Lowest energy at 3 flux quanta per cell in a rectangular lattice with plane group pm

A spinless charge in the infinite plane has H = (−i∇ − A)² + V, with

V = −0.2 C₁ + 0.2 C₂ − 0.2 C₃
C₁ = cos x
C₂ = sin y
C₃ = cos x cos y

The coordinates are the phases bᵢ·r of the cell's reciprocal basis, so ∇² = ∂x² + 2∂y², with energies in units of ħ²b₁²/2m. Reciprocal vectors G = (h, j) have integer entries, and |G|² = h² + 2j². Lengths are in units of 1/b₁. The field B = curl A is uniform, and B times the cell's area is 2π × 3. Bound the bottom E₀ of the spectrum.

Bounds are rounded outwards (lower ones down, upper ones up) unless marked ≈, and the factors exp(−X/2) and √(1 − exp(−X)) below are rounded up. Percentages come from the printed numbers.

The cell's area is 4π²/√2, so B ≈ 0.6752372, and without V the Landau levels are (2n + 1)B. Term by term V ≥ −(0.2×1 + 0.2×1 + 0.2×1) = −0.6, and subdividing the cell proves V ≥ v = −0.483. Hence E₀ ≥ B + v ≥ 0.192. By the diamagnetic inequality, E₀ is also at least its value with no field, which plane waves put above −0.034. To mix the two, let K = (−i∇ − A)² ≥ B and write H = 0.8K + (0.2K + V). The bracket is at least the bottom of −0.2∇² + V, which plane waves put above −0.142. So E₀ ≥ 0.8B − 0.142 ≥ 0.398, better than either.

Let P project on the lowest Landau level. It turns a wave exp(iG·r) into exp(−X/2) times a unitary, with X = |G|²/2B. These are the waves of V and V²:

wave | G² | sum of coefficients' sizes ≤ | X | exp(−X/2) ≤
C₁ | 1 | 1 | 0.740 | 0.691
C₂ | 2 | 1 | 1.481 | 0.477
C₃ | 3 | 1 | 2.22 | 0.330
C₄ = cos y | 2 | 1 | 1.481 | 0.477
C₅ = cos x sin y | 3 | 1 | 2.22 | 0.330
C₆ = cos 2x | 4 | 1 | 2.96 | 0.228
C₇ = cos 2x cos y | 6 | 1 | 4.44 | 0.109
C₈ = cos 2y | 8 | 1 | 5.92 | 0.052
C₉ = cos x sin 2y | 9 | 1 | 6.66 | 0.036
C₁₀ = cos 2x cos 2y | 12 | 1 | 8.89 | 0.012

So ‖PVP‖ ≤ 0.2×0.691 + 0.2×0.477 + 0.2×0.33 = 0.2996. Each wave leaks out of the level with amplitude √(1 − exp(−X)), so the squared coupling to higher levels is at most (0.2×0.724 + 0.2×0.879 + 0.2×0.945)² ≤ 0.260. It's also at most ‖PV²P‖, and
V² = 0.05 + 0.04 C₄ − 0.08 C₅ + 0.03 C₆ + 0.04 C₇ − 0.01 C₈ − 0.04 C₉ + 0.01 C₁₀
makes that at most 0.05 + 0.04×0.477 + 0.08×0.33 + 0.03×0.228 + 0.04×0.109 + 0.01×0.052 + 0.04×0.036 + 0.01×0.012 ≤ 0.109. The two blocks of H are at least B − 0.2996 ≥ 0.3756 and 3B + v ≥ 1.5427. The 2×2 matrix with that diagonal and squared coupling 0.109 gives E₀ ≥ 0.288, which is no improvement. From above, the level's Gaussian state damps each wave by exp(−X). Centred at (0, 5/3)π, where C₁ ≈ 1.00, C₂ ≈ −0.87 and C₃ ≈ 0.50, it gives E₀ ≤ 0.530.

The unitaries for (1, 0) and (0, 1) commute up to exp(±2πi × 1/3), so they reduce to 3×3 clock and shift matrices, times phases exp(iθ₁) and exp(iθ₂). Now let P keep N levels. At each θ, Ritz's method gives an upper bound. Any E < (2N + 1)B + v is a lower one if no eigenvalue falls below it on subtracting [PV²P − (PVP)²]/[(2N + 1)B + v − E] (Schur). The best state's energy is stationary in θ, so a grid of half-spacing δ misses it by at most ½Σ|V(G)|(|h| + |j|)²δ² ≈ 0.600δ², an allowance that the lower bounds include.

N | (2N + 1)B + v | E₀ ≥ | E₀ ≤ | width/(B − E₀) | allowance for θ | time
1 | 1.54 | 0.475 | 0.509 | 19% | 0.00023 | 0.3 s
2 | 2.89 | 0.490 | 0.501 | 6.0% | 0.00023 | 0.4 s
4 | 5.59 | 0.49260 | 0.49311 | 0.28% | 2.5×10⁻⁵ | 0.5 s
8 | 11.00 | 0.492701 | 0.492731 | 0.016% | 2.5×10⁻⁵ | 1.3 s

So 0.492701 ≤ E₀ ≤ 0.492731, and the lattice lowers the energy by between 0.182506 and 0.182537. The lowest level's upper bound alone finds 91% of the proved 0.182506. At other fields:

flux quanta | B | E₀ | B − E₀
0 | 0 | [−0.034, −0.033] | [0.033, 0.034]
2 | 0.4502 | [0.300, 0.301] | [0.149, 0.151]
3 | 0.6752372 | [0.492701, 0.492731] | [0.182506, 0.182537]
6 | 1.3505 | [1.084, 1.085] | [0.265, 0.267]